Sharing out the kinetic energy in H₆⁵⁺ as an octahedron

Nuclei 1–6 (charge 1) are 2.5 from the origin along ±x, ±y and ±z. They are held fixed. An electron in ℝ³, at distances r₁, …, r₆ from them, has H = −½Δ − 1/r₁ − … − 1/r₆ in atomic units. How well do fragments of fewer than 6 nuclei bound its ground energy E from below?

Bounds are rounded outwards (lower ones down, upper ones up). Gaps, and the percentages of them closed, come from the printed bounds.

The point group Oh makes all 6 sites equivalent. The distances are
site | to 1 | to 2 | to 3 | to 4 | to 5 | to 6
1 | 0 | 3.54 | 3.54 | 3.54 | 3.54 | 5

If H is an average of Hamiltonians with charges on fewer sites, E is at least the average of their ground energies, since H's ground state is a trial state for each of these fragments. If each fragment's weight is shared among its images under Oh, it's enough to match the total charge 6 on {1–6}. Single atoms do best with charge 6 each, which gives E ≥ −18. For more sites, a search with linear programs picks weights, and charges in steps of 0.5. Pairs are certified in spheroidal coordinates, larger fragments by Birman–Schwinger.

With nearest-neighbour pairs:
−½Δ − 3/r₁ − 3/r₂ (sites 3.54 apart) ≥ −5.352, weight 1
Its images average to H, so E ≥ −5.352.

With all pairs:
−½Δ − 3/r₁ − 3/r₆ (sites 5 apart) ≥ −5.101, weight 1
Its images average to H, so E ≥ −5.101.

With triples:
−½Δ − 2/r₁ − 2/r₂ − 2/r₅ (sites 3.54, 3.54, 5 apart) ≥ −3.160, weight 1
Its images average to H, so E ≥ −3.160.

With quadruples:
−½Δ − 1.5/r₁ − 1.5/r₂ − 1.5/r₅ − 1.5/r₆ (sites 3.54, 3.54, 5, 5, 3.54, 3.54 apart) ≥ −2.393, weight 1
Its images average to H, so E ≥ −2.393.

All 6 nuclei together, with 20 Sturmian shells each, give −2.1155 ≤ E ≤ −2.1138 in 1.0 s. Gaps are measured from −2.1138.
fragments | site sets tried | lower | gap/(−E) | previous gap closed | added time
atoms | 1 | −18 | 752% | – | –
nearest-neighbour pairs | 1 | −5.352 | 153% | 80% | 50 ms
all pairs | 2 | −5.101 | 141% | 8% | 50 ms
triples | 2 | −3.160 | 49% | 65% | 3.6 s
quadruples | 2 | −2.393 | 13% | 73% | 2.9 s

By weight, the chosen pairs are 5.00 apart, against 3.83 over all 15 pairs. Searching again without one pair and its equivalents takes −5.101 to −5.352 for {1,6}. The pair bound lets each fragment choose its own state, with these uncertified moments:
state | ⟨−½Δ⟩ | ⟨1/r⟩ at 1–6
{1,6}, charges 3, 3 | 4.50 | 1.60
all 6 | 0.33 | 0.408
On average they pay 4.50 of kinetic energy for 9.60 of attraction, where the real state pays 0.33 for 2.4.

The nuclei repel by at least 3.994, so the −3.160 from triples, unlike the atoms' bound, puts this geometry above −0.5, the energy of hydrogen and 5 distant bare nuclei.